16 + 4 + 1 unequal charges on the sphere S² with the Riesz repulsion 1/r²

21 classical particles lie on the unit sphere in ℝ³: 16 of kind A with charge q = 1, 4 of kind B with charge q = 4 and 1 of kind C with charge q = 6. A pair at chord distance r has the energy qq′ times 1/r². Enclose the lowest total energy E₀.

Bounds are rounded outwards (lower ones down, upper ones up). Unless stated otherwise, gaps come from the printed bounds.

With t = x·y = 1 − r²/2, two unit charges have f(t) = 1/(2 − 2t). The zonal polynomials of S² are P₁ = t, P₂ = (3t² − 1)/2, P₃ = (5t³ − 3t)/2, P₄ = (35t⁴ − 30t² + 3)/8, … By the addition theorem, Σ_ij z_i z_j P_k(t_ij) ≥ 0 for any weights z.

First take z = q. Then any h = Σ c_k P_k ≤ f with c₁, c₂, … ≥ 0 gives E₀ ≥ [1444c₀ − 116h(1)]/2, as Σq = 38 and Σq² = 116. That is the Delsarte–Yudin problem for M = 361/29 ≈ 12.448 equal particles. If their low multipoles vanished, a particle's partners would have Σ t^j = M⟨t^j⟩ − 1, with the uniform average ⟨t^j⟩, that is −1, 3.1494, −1, 1.4897, −1, 0.7783, … The best h of degree m touches f at the nodes t of their Gauss or Radau rule, with weights w, and proves 58 Σ w f. The table uses the unrounded t and w.
m | t (w) | f(t) | lower bound
1 | −0.087 (11.45) | 0.4598 | 305
2 | −1 (2.78), 0.206 (8.67) | 0.2500, 0.6295 | 356.7
3 | −0.636 (5.38), 0.400 (6.07) | 0.3055, 0.8330 | 388.4
4 | −1 (1.07), −0.434 (5.27), 0.461 (5.11) | 0.2500, 0.3488, 0.9282 | 397.1
5 | −0.941 (1.44), −0.396 (5.01), 0.467 (5) | 0.2576, 0.3582, 0.9382 | 397.7

A single h touches f at the same t for all pairs, whatever their charges. Instead give pairs of the kinds a and b their own h_ab = c_ab + Σ G_k[a, b] P_k ≤ f. If the matrices G_k are positive semidefinite, each multipole term T_k = ½ Σ_ij q_i q_j G_k[a_i, a_j] P_k(t_ij) is nonnegative, and E is a constant plus Σ_pairs qq′(f − h_ab) + Σ T_k. A certificate of degree 3, checked in interval arithmetic, is
h_AA = 0.7496 + 1.062 P₁ + 0.776 P₂ + 0.468 P₃
h_AB = 0.7308 + 0.882 P₁ + 0.556 P₂ + 0.245 P₃
h_AC = 0.7086 + 0.797 P₁ + 0.46 P₂ + 0.176 P₃
h_BB = 0.6885 + 0.734 P₁ + 0.399 P₂ + 0.129 P₃
h_BC = 0.6625 + 0.663 P₁ + 0.33 P₂ + 0.092 P₃
The lone C has no pair of its own, and G_k[C, C] = 0.599, 0.273, 0.067. The G_k pass an exact positivity test, with determinants 1.4×10⁻⁷, 2.4×10⁻⁸, 2.7×10⁻⁷. The constant is qq′c_ab for each pair, less ½q² Σ_k G_k[a, a] for each particle:
E₀ ≥ 120 × 0.7496 + 256 × 0.7308 + 96 × 0.7086 + 96 × 0.6885 + 96 × 0.6625 − 8 × 2.306 − 32 × 1.262 − 18 × 0.939 = 399.0244.

Semidefinite programs give the best certificates. The middle columns are the dual optimum's nearest shell with at least 0.05 partners, as t (partners), and are uncertified.
degree | A around A | A around B | A around C | B around B | B around C | lower bound | seconds
1 | 0.022 (15) | −0.059 (16) | −0.113 (16) | −0.147 (3) | −0.206 (4) | 306 | 0.09
2 | 0.356 (12.12) | 0.243 (11.15) | 0.168 (11.91) | 0.11 (2.6) | 0.022 (3.18) | 361.1 | 0.1
3 | 0.587 (7.76) | 0.444 (8.06) | 0.346 (9.73) | 0.265 (1.98) | 0.142 (1.97) | 399.2 | 0.2
5 | 0.746 (4.45) | 0.553 (5.81) | 0.431 (10.44) | 0.289 (2.27) | 0.097 (0.53) | 423.32 | 0.3
8 | 0.77 (2.8) | 0.605 (6.53) | 0.52 (7.72) | 0.343 (0.52) | −0.256 (3.43) | 429.360 | 0.6
13 | 0.768 (2.78) | 0.607 (6.59) | 0.523 (7.61) | 0.346 (0.34) | −0.243 (3.45) | 429.413 | 0.9
22 | 0.768 (2.78) | 0.608 (6.58) | 0.522 (7.62) | 0.343 (0.35) | −0.247 (3.49) | 429.417 | 2.3

The best of 800 numerical descents (point group Cs) has its nearest pairs in these ranges (up to four in a row).
pairs | t (partners) | energy of all such pairs
A around A | 0.79 to 0.72 (3.13), 0.31 to 0.15 (3.25), 0.08 (0.13), 0.01 (0.13) | 94.9948
A around B | 0.63 to 0.58 (6), 0.18 (0.5), 0.12 to 0.02 (3.25), −0.06 to −0.12 (1) | 188.2854
A around C | 0.54 to 0.52 (6), 0.03 to 0.002 (3), −0.2 (2), −0.61 to −0.66 (3) | 61.2847
B around B | 0.37 (0.5), −0.13 to −0.18 (1.5), −0.66 (1) | 42.9822
B around C | 0.27 (1), −0.24 (2), −0.8 (1) | 42.4375
So 429.417 ≤ E₀ ≤ 429.985. Relative to the upper bound, the gap is 7.5% with a single h of degree 5, and with matrices 29% at degree 1, 16% at 2, 7.2% at 3, 1.6% at 5, 0.15% at 8, 0.13% at 13 and 0.13% at 22.

From unrounded values, the last gap comes from f − h on BC pairs (15%), f − h on AA pairs (15%), f − h on AB pairs (13%), T₂ (12%) and other terms, each no larger (45% in all). In the degree-22 certificate, the top eigenvectors of G₁, G₂, …, times the charges, weight a C 3.93, 2.9, 1.85, 0.84, −0.09, −0.89, −1.43, −1.49 times as much as an A, against the charge ratio 6.